Weighted cluster bounds for the t–J model on the triangular bilayer at n = 1/4

Spin-½ electrons move on an infinite two-dimensional lattice with sites A and B in each cell, and the operators c are projected so that no site is doubly occupied. Each cell's bonds, with the far end's cell offset in brackets, are of two types:
  α: A–A(1,0), B–B(1,0), A–A(0,1), B–B(0,1), A–A(1,1), B–B(1,1), with t = −1, J = 2
  β (between the layers): A–B, with t = −0.5, J = 0.5
Each site has seven bonds.

  H = Σ_bonds [−t T_ij + J(S_i·S_j − (1/4) n_i n_j)],

with T_ij = Σ_σ (c†_iσ c_jσ + h.c.), n_i = n_i↑ + n_i↓ and S_i the spin at i. There are n = 1/4 electrons per site, or 1/2 per cell, and e is the ground-state energy per site. How well do clusters of 2 to 10 sites bound e from below?

Bounds are rounded outwards (lower ones down, upper ones up), and a tiny safety margin can shift even round values. Unless stated otherwise, gaps and percentages come from the printed numbers.

Single bonds. Sharing each site's terms equally among its bonds writes H − μ Σ n_i, with μ = −7, as a sum of two-site operators h.
  α, 6 per cell: h = T_12 + 2 S_1·S_2 − 0.5 n_1 n_2 + (n_1 + n_2). With N = 0 to 2 electrons the lowest levels are 0, 0 and 0.
  β, 1 per cell: h = 0.5 T_12 + 0.5 S_1·S_2 − 0.125 n_1 n_2 + (n_1 + n_2). The levels are 0, 0.5 and 1.5.
A cell has ⟨Σ n_i⟩ = 0.5, so e ≥ [6 × (0) + 0 − 7 × 0.5]/2 = −1.7500.

Upper bounds come from trial states. Uncorrelated sites, filled at random, have energy −25/256. A Fermi sea with one fixed spin direction on each site (a net spin of 0.12 per site) gives e ≤ −0.6485. Separate strips holding 5/7 of the bonds, in matrix-product states of bond dimension 120, give e ≤ −0.6996. A gap is the distance from a lower bound to −0.6996, relative to the energy −25/256 + 0.6996 ≈ 0.6019 gained over the uncorrelated sites.

Anderson's clusters. Averaging a ground state over the lattice's symmetries keeps its energy and gives equivalent terms equal means. All sites are equivalent. So if a cluster operator h has the same total coefficient, for each type of term, as one cell of H − μ Σ n_i, then 2e − 0.5μ = ⟨h⟩, which is at least the lowest level λ of h over all sectors of particle number and Sᶻ. Each bound has its own best μ, and a cluster's means refer to a mixture of the lowest states of h with the right density. The table gives the lower bound on e when each total is shared equally, and when the shares are optimized. Sites are named by position, so B10 is site B of cell (1,0).
row | sites | shape | bonds | largest sector | equal weights | optimized | gap | seconds
(a) | A00 B00 A01 | path | 1α 1β | 6 | −2.2578 | −1.6251 | 154% | <0.1
(b) | A00 B00 A01 A11 | triangle, one dangling site | 3α 1β | 12 | −1.5154 | −1.1681 | 78% | <0.1
(c) | A00 B00 A01 A10 A11 | two triangles, one dangling site | 5α 1β | 30 | −1.5166 | −1.0765 | 63% | 0.1
(d) | A00 A01 B01 A02 A11 A12 | three triangles, one dangling site | 7α 1β | 90 | −1.4131 | −1.0334 | 55% | 0.2
(e) | A00 A01 A10 A11 B11 A12 A21 | four triangles, one dangling site | 9α 1β | 210 | −1.3762 | −1.0102 | 52% | 0.4
(f) | A00 A01 A10 A11 B11 A12 A21 A22 | six triangles, one dangling site | 12α 1β | 560 | −1.2764 | −0.9879 | 48% | 0.6
(g) | A00 A01 A02 A10 A11 B11 A12 A21 A22 | seven triangles, one dangling site | 14α 1β | 1680 | −1.2312 | −0.9707 | 45% | 2
(h) | A00 A01 A02 A10 A11 B11 A12 A21 A22 A23 | eight triangles, one dangling site | 16α 1β | 4200 | −1.2100 | −0.9591 | 43% | 8
With equal weights (c) loses to some smaller cluster. Optimized, (b) with 4 sites beats every equal-weight row.

Number the sites as listed, from 1. Row (a) has bonds α 13, β 12. Its optimized weights, at μ = −6.5, round to
  h = 6 T_13 + 0.5 T_12 + 12 S_1·S_3 + 0.5 S_1·S_2 − 3 n_1 n_3 − 0.125 n_1 n_2 + 6.5 n_1 + 0.5 n_2 + 6 n_3.
With 0, 1, 2, … electrons the lowest levels are about 0.000, 0.000, 0.14, 0.87. The proved minimum gives e ≥ [−0.0001 − 6.5 × 0.5]/2 ≥ −1.6251.

Row (c) has bonds α 13 14 15 35 45, β 12. Its optimized weights, at μ = −4.31, round to
  h = 2.07(T_13 + T_14)/2 + 1.95 T_15 + 1.98(T_35 + T_45)/2 + 0.5 T_12 + 4.39(S_1·S_3 + S_1·S_4)/2 + 3.06 S_1·S_5 + 4.55(S_3·S_5 + S_4·S_5)/2 + 0.5 S_1·S_2 − 0.65(n_1 n_3 + n_1 n_4)/2 − 1.48 n_1 n_5 − 0.87(n_3 n_5 + n_4 n_5)/2 − 0.125 n_1 n_2 + 3.1 n_1 + 0.19 n_2 + 2.59(n_3 + n_4)/2 + 2.74 n_5.
The levels are about 0.000, 0.002, −0.001, 0.08, 0.24, 1.76. The proved minimum gives e ≥ [−0.0011 − 4.31 × 0.5]/2 ≥ −1.0781. A separate certificate, not shown, has less rounded coefficients, and its own minimum over all particle numbers gives −1.0765.

Row (d) has bonds α 12 15 24 25 26 46 56, β 23. Its optimized weights, at μ = −4.13, round to
  h = 1.62(T_12 + T_24)/2 + 1.53(T_15 + T_46)/2 + 2.4(T_25 + T_26)/2 + 0.45 T_56 + 0.5 T_23 + 3.34(S_1·S_2 + S_2·S_4)/2 + 3.1(S_1·S_5 + S_4·S_6)/2 + 4.25(S_2·S_5 + S_2·S_6)/2 + 1.31 S_5·S_6 + 0.5 S_2·S_3 − 0.6(n_1 n_2 + n_2 n_4)/2 − 0.28(n_1 n_5 + n_4 n_6)/2 − 1.55(n_2 n_5 + n_2 n_6)/2 − 0.57 n_5 n_6 − 0.125 n_2 n_3 + 1.75(n_1 + n_4)/2 + 3.04 n_2 + 0.21 n_3 + 3.26(n_5 + n_6)/2.
The levels are about 0.000, 0.001, −0.003, −0.003, 0.08, 0.23, 1.96. The proved minimum gives e ≥ [−0.0034 − 4.13 × 0.5]/2 = −1.0342. A separate certificate with less rounded coefficients gives −1.0334.

Row (f) has bonds α 12 13 14 24 26 34 37 46 47 48 68 78, β 45. In its certificate, at μ = −3.84, h is the sum over rows of the coefficient times the average of the operators.
operators | equal share | mean at equal shares (uncertified) | optimized coefficient, rounded
T_ij on α bonds, total 6:
  T_12, T_13, T_26, T_37, T_68, T_78 | 1/2 | −0.29 | 1.96
  T_14, T_24, T_34, T_46, T_47, T_48 | 1/2 | −0.21 | 4.04
S_i·S_j on α bonds, total 12:
  S_1·S_2, S_1·S_3, S_2·S_6, S_3·S_7, S_6·S_8, S_7·S_8 | 1/2 | 0.00 | 4.44
  S_1·S_4, S_2·S_4, S_3·S_4, S_4·S_6, S_4·S_7, S_4·S_8 | 1/2 | −0.10 | 7.56
n_i n_j on α bonds, total −3:
  n_1 n_2, n_1 n_3, n_2 n_6, n_3 n_7, n_6 n_8, n_7 n_8 | 1/2 | 0.00 | 0.03
  n_1 n_4, n_2 n_4, n_3 n_4, n_4 n_6, n_4 n_7, n_4 n_8 | 1/2 | 0.13 | −3.03
n_i, total 7.68:
  n_1, n_2, n_3, n_6, n_7, n_8 | 3/4 | 0.19 | 4.16
  n_4 | 1/8 | 0.80 | 3.16
  n_5 | 1/8 | 0.08 | 0.36
The terms that leave no choice add 0.5 T_45 + 0.5 S_4·S_5 − 0.125 n_4 n_5.
The levels are about 0.00, 0.04, −0.056, −0.008, −0.038, 0.19, 0.33, 0.63, 1.65. The proved minimum gives e ≥ [−0.0558 − 3.84 × 0.5]/2 = −0.9879. Equal weights let ⟨n_4⟩ exceed ⟨n_5⟩ by 0.72, and the optimum brings both to about 0.25.

Reweighting (f) gains 0.2885, or 50% of its gap at equal weights. By the unrounded bounds of separate runs, reweighting only n_i gives 70% of that gain, only S_i·S_j gives 46%, only n_i n_j gives 45% and only T_ij gives 7%. Reweighting all but n_i gives 51%, all but S_i·S_j gives over 99%, all but n_i n_j gives over 99% and all but T_ij gives 71%.

The gap 0.2883 of (f) splits among the terms of H by the difference of their uncertified means:
term | coefficient per site | mean in the bound | in the best trial state | part of the gap
T_ij on α bonds | 3 | −0.2077 | −0.1384 | 0.208
T_ij on β bonds | 0.25 | −0.4755 | −0.4017 | 0.018
S_i·S_j on α bonds | 6 | −0.0306 | −0.0144 | 0.097
n_i n_j on α bonds | −1.5 | 0.0407 | 0.0609 | −0.030
S_i·S_j on β bonds | 0.25 | −0.0042 | −0.0177 | −0.003
n_i n_j on β bonds | −0.0625 | 0.0056 | 0.0298 | −0.002

Result: −0.9591 ≤ e ≤ −0.6996, a gap of 43%. The lower bound comes from row (h), by a separate certificate that is not shown. The best mean-field energy found, −0.6485, is too high by 0.0511 to 0.3106.